An organic radical with 12 nuclei, in a field

An electron spin 1/2 has H = 100 Sᶻ + Σ A S·I (model values, MHz) with 4 × ¹H (I = 1/2, A = 24), 4 × ¹H (I = 1/2, A = 8) and 4 × ¹⁹F (I = 1/2, A = 2). Bound the lowest energy E at M = Sᶻ + Σ Iᶻ = −7/2, −1/2 and 3/2.

Bounds are rounded outwards (lower ones down, upper ones up), and the pieces' minima and the coefficients in Hψ/ψ are rounded down. Gains and percentages come from the printed bounds.

A star of bonds has no sign problem, so by Perron–Frobenius each group's total spin K is maximal in the lowest state, K = (2, 2, 2). Give each a piece A S·K + βSᶻ − μm, with m = Sᶻ + Kᶻ. These sum to H − μM if Σβ = 100 + 2μ, and then E ≥ μM + the sum of their minima. Their lower Breit–Rabi levels are −A/4 − μm − ½√(A²(K+½)² + 2Aβm + β²), or AK/2 ± β/2 − μm in the stretched states m = ±(K+½). With μ = 0, β = (71, 23, 6) gives E ≥ −64.637 − 21.242 − 5.425 = −91.304 at every M.

Barta's bound is E ≥ min Hψ/ψ for any ψ > 0, with the off-diagonal elements made negative. View a group as 2K qubits with n up, and take ψ = Π zⁿ. To the diagonal energy, flip-flops add −Σ|A|z(2K − n)/2 with the electron up, and −Σ|A|n/(2z) with it down.

M = −7/2. The basis state Sᶻ = −1/2, Kᶻ = (1, −2, −2) gives E ≤ −(100 + 24×1 − 8×2 − 2×2)/2 = −52. With μ = −9 the minima are:
  A = 24, β = 66.7, at m = −1/2: −6 − 4.5 − ½√(60² − 1600.8 + 66.7²) ≥ −50.650
  A = 8, β = 19.8, at m = −5/2 (stretched): 8 − 9.9 − 22.5 ≥ −24.400
  A = 2, β = −4.5, at m = −5/2 (stretched): 2 + 2.25 − 22.5 ≥ −18.250
So E ≥ −50.650 − 24.400 − 18.250 + 31.5 = −61.8. With z = (1.79, 0.272, 0.0564), Hψ/ψ is at least:
  electron up, Σn = 2: −74.498 + 33.48n₁ + 5.088n₂ + 1.056n₃, least at (0, 0, 2): −72.386
  electron down, Σn = 3: −16 − 18.704n₁ − 18.706n₂ − 18.731n₃, least at (0, 0, 3): −72.193
So E ≥ −72.386 by Barta. Diagonalizing 16 states certifies [−61.3487, −61.3486], with ⟨Kᶻ⟩ ≈ (0.79, −1.89, −2.00).

M = −1/2. The basis state Sᶻ = −1/2, Kᶻ = (2, 0, −2) gives E ≤ −(100 + 24×2 − 2×2)/2 = −72. With μ = −3.6 the minima are:
  A = 24, β = 51, at m = 3/2: −6 + 5.4 − ½√(60² + 3672 + 51²) ≥ −50.282
  A = 8, β = 39.8, at m = −1/2: −2 − 1.8 − ½√(20² − 318.4 + 39.8²) ≥ −24.207
  A = 2, β = 2, at m = −5/2 (stretched): 2 − 1 − 9 ≥ −8.000
So E ≥ −50.282 − 24.207 − 8.000 + 1.8 = −80.689. With z = (2.1, 1.7, 1), Hψ/ψ is at least:
  electron up, Σn = 5: −116 + 37.2n₁ + 10.8n₂ + 2n₃, least at (0, 1, 4): −97.2
  electron down, Σn = 6: −16 − 17.715n₁ − 6.353n₂ − 2n₃, least at (4, 2, 0): −99.566
So E ≥ −99.566 by Barta. Diagonalizing 37 states certifies [−77.396, −77.395], with ⟨Kᶻ⟩ ≈ (1.87, 0.08, −1.99).

M = 3/2. The basis state Sᶻ = −1/2, Kᶻ = (2, 2, −2) gives E ≤ −(100 + 24×2 + 8×2 − 2×2)/2 = −80. With μ = −2.6 the minima are:
  A = 24, β = 67, at m = 3/2: −6 + 3.9 − ½√(60² + 4824 + 67²) ≥ −58.918
  A = 8, β = 23.8, at m = 3/2: −2 + 3.9 − ½√(20² + 571.2 + 23.8²) ≥ −17.707
  A = 2, β = 4, at m = −5/2 (stretched): 2 − 2 − 6.5 ≥ −6.500
So E ≥ −58.918 − 17.707 − 6.500 − 3.9 = −87.025. With z = (2.4, 4.8, 1), Hψ/ψ is at least:
  electron up, Σn = 7: −180 + 40.8n₁ + 23.2n₂ + 2n₃, least at (0, 3, 4): −102.4
  electron down, Σn = 8: −16 − 17n₁ − 4.834n₂ − 2n₃, least at (4, 4, 0): −103.336
So E ≥ −103.336 by Barta. Diagonalizing 33 states certifies [−84.2042, −84.2041], with ⟨Kᶻ⟩ ≈ (1.97, 1.99, −1.99).

Each bound's distance from the upper end of E's enclosure, relative to that end's gain below the basis state. The last two bounds optimize a log ψ that is quadratic in the n's:
M | gain | pieces | Barta | quadratic, lower | quadratic, upper
−7/2 | 9.3486 | 4.8% | 118% | −61.3515 (0.031%) | −61.3484 (<0.01%)
−1/2 | 5.395 | 61% | 411% | −78.36 (18%) | −77.382 (0.24%)
3/2 | 4.2041 | 67% | 455% | −84.34 (3.2%) | −84.2041 (<0.01%)